A ground-state bootstrap for a spin-½ chain with XXZ, ZXZ, XX and ZZ terms

Each site n ∈ ℤ has a spin ½, with Pauli matrices Xₙ, Yₙ, Zₙ, and

H = Σₙ [XₙXₙ₊₁Zₙ₊₂ + ZₙXₙ₊₁Zₙ₊₂ − 1.5 XₙXₙ₊₁ − 0.25 ZₙZₙ₊₁].

Without a trial state, bound ⟨ZₙXₙ₊₁Zₙ₊₂⟩ and the energy per site, e, in every translation-invariant ground state.

Bounds are rounded outwards (lower ones down, upper ones up). Widths and percentages come from the printed bounds.

A ground state is stationary and no local operator A can lower its energy, so ⟨[H, A]⟩ = 0 and ⟨A†[H, A]⟩ ≥ 0. Here

[H, Xₙ] = 2i(−0.25Zₙ₋₁Yₙ − 0.25YₙZₙ₊₁ + Xₙ₋₂Xₙ₋₁Yₙ + Zₙ₋₂Xₙ₋₁Yₙ + YₙXₙ₊₁Zₙ₊₂),
[H, Yₙ] = 2i(−1.5Xₙ₋₁Zₙ + 0.25Zₙ₋₁Xₙ + 0.25XₙZₙ₊₁ − 1.5ZₙXₙ₊₁ − Xₙ₋₂Xₙ₋₁Xₙ − Zₙ₋₂Xₙ₋₁Xₙ + Xₙ₋₁ZₙZₙ₊₁ + Zₙ₋₁ZₙZₙ₊₁ − XₙXₙ₊₁Zₙ₊₂ + ZₙXₙ₊₁Zₙ₊₂),
[H, Zₙ] = 2i(1.5Xₙ₋₁Yₙ + 1.5YₙXₙ₊₁ − Xₙ₋₁YₙZₙ₊₁ − Zₙ₋₁YₙZₙ₊₁ − YₙXₙ₊₁Zₙ₊₂).

A semidefinite program over locally translation-invariant density matrices on four spins gives only ⟨ZₙXₙ₊₁Zₙ₊₂⟩ ≥ −1. Each line adds one equation, or the real part of one inequality, rescaled and with its strings translated to the origin. It was picked for its gain and brevity, from up to 12 violated ones tried at that step. Its value at the previous optimum and the program's new bound follow. Any last steps that gained almost nothing are left out.
- A = Y₁: ⟨5X₁Z₂ + 5Z₁X₂ + 4X₁X₂X₃ + 4X₁X₂Z₃ − 4X₁Z₂Z₃ + 4Z₁X₂X₃ − 4Z₁X₂Z₃ − 4Z₁Z₂Z₃⟩ = 0 (was 4.00), and now ⟨ZₙXₙ₊₁Zₙ₊₂⟩ ≥ −0.951.
- A = Z₁Y₂: ⟨X₁ + 4Z₁Z₂ + 6X₁Y₂Y₃ + Z₁X₂Z₃ − 6Z₁Z₂X₃ − 4Z₁X₂X₃Z₄ + 4Z₁Z₂X₃Z₄⟩ = 0 (was −1.18), and now ⟨ZₙXₙ₊₁Zₙ₊₂⟩ ≥ −0.939.

Starting afresh from ⟨ZₙXₙ₊₁Zₙ₊₂⟩ ≤ 1:
- A = X₁X₂: ⟨Z₁Z₂ − 4X₁X₂Z₃ − 8Z₁X₂Z₃⟩ ≥ 0 (was −8.00), and now ⟨ZₙXₙ₊₁Zₙ₊₂⟩ ≤ 0.366.
- A = Z₁ − iY₁X₂: ⟨4Z₁ + 12X₁X₂ + Z₁Z₂ − 6X₁X₃ − 8X₁X₂Z₃ − 8Z₁X₂Z₃⟩ ≥ 6 (was −1.01), and now ⟨ZₙXₙ₊₁Zₙ₊₂⟩ ≤ 0.321.
- A = Y₁: ⟨5X₁Z₂ + 5Z₁X₂ + 4X₁X₂X₃ + 4X₁X₂Z₃ − 4X₁Z₂Z₃ + 4Z₁X₂X₃ − 4Z₁X₂Z₃ − 4Z₁Z₂Z₃⟩ = 0 (was −2.96), and now ⟨ZₙXₙ₊₁Zₙ₊₂⟩ ≤ 0.300.
- A = X₁ − 2X₂ − iZ₁Y₂: ⟨7X₁X₂ + 2Y₁Y₂ + 6Z₁Z₂ − 2Z₁Z₃ − 12X₁X₂Z₃ + 4X₁Z₂Z₃ − 24Z₁X₂Z₃ + 8Z₁X₃Z₄⟩ ≥ 2 (was −2.15), and now ⟨ZₙXₙ₊₁Zₙ₊₂⟩ ≤ 0.288.

Starting afresh from e ≤ 1.927:
- A = Z₁ − 2iY₁X₂: ⟨4Z₁ + 15X₁X₂ + 2Z₁Z₂ − 6X₁X₃ − 10X₁X₂Z₃ − 13Z₁X₂Z₃⟩ ≥ 6 (was −27.06), and now e ≤ 0.086.
- A = Y₁Y₂ − Z₁Z₂: ⟨12X₁X₂ + Z₁Z₂ + 12X₁X₃ − 8X₁X₂Z₃ − 8Z₁X₂Z₃ − 4X₁X₃Z₄⟩ ≥ 0 (was −10.17), and now e ≤ −0.144.
- A = 2Z₂ − iX₁Y₂: ⟨8Z₁ + 30X₁X₂ + Z₁Z₂ − 12X₁X₃ − 24X₁X₂Z₃ − 14Z₁X₂Z₃ + 8X₁X₃Z₄⟩ ≥ 12 (was 2.30), and now e ≤ −0.264.

The state may be averaged over complex conjugation and over the Pauli strings that commute with H, which settles many equations. With the remaining ones that fit the window (for single strings A within it), and the inequalities of all A on k adjacent spins, the bounds are as follows. Widths are those of e, relative to the estimate |e| ≈ 1.81078 from the trial state below.

spins | k | equations | ⟨ZₙXₙ₊₁Zₙ₊₂⟩ | e | width / |e| | time
3 | 1 | 1 | −1 to 0.464 | −1.981 to 0.184 | 120% | 0.05 s
4 | 2 | 5 | −0.934 to 0.094 | −1.924 to −0.471 | 80% | 0.09 s
5 | 3 | 22 | −0.711 to −0.067 | −1.821 to −0.967 | 47% | 2 s
6 | 3 | 92 | −0.646 to −0.088 | −1.816 to −0.997 | 45% | 25 s

A matrix-product state of bond dimension 32 has ⟨ZₙXₙ₊₁Zₙ₊₂⟩ = −0.2660 and proves e ≤ −1.81078. On five spins:

conditions | ⟨ZₙXₙ₊₁Zₙ₊₂⟩
equations only | −0.797 to 0.784
equations, k = 1 | −0.797 to 0.271
equations, k = 2 | −0.797 to 0.063
equations, k = 3 | −0.711 to −0.067
e ≤ −1.81078 only | −0.396 to −0.217
equations, k = 3, e ≤ −1.81078 | −0.329 to −0.257

The interval from commutators, of width 0.644, is 3.6 times wider than the one from the trial energy, of width 0.179. On five spins positivity alone gives e ≥ −1.821, and commutators add nothing to these digits. Without a trial state, the best bounds are −0.646 ≤ ⟨ZₙXₙ₊₁Zₙ₊₂⟩ ≤ −0.088 and −1.816 ≤ e ≤ −0.997. They come from the first table's row for six spins. The programs' certificates are not printed.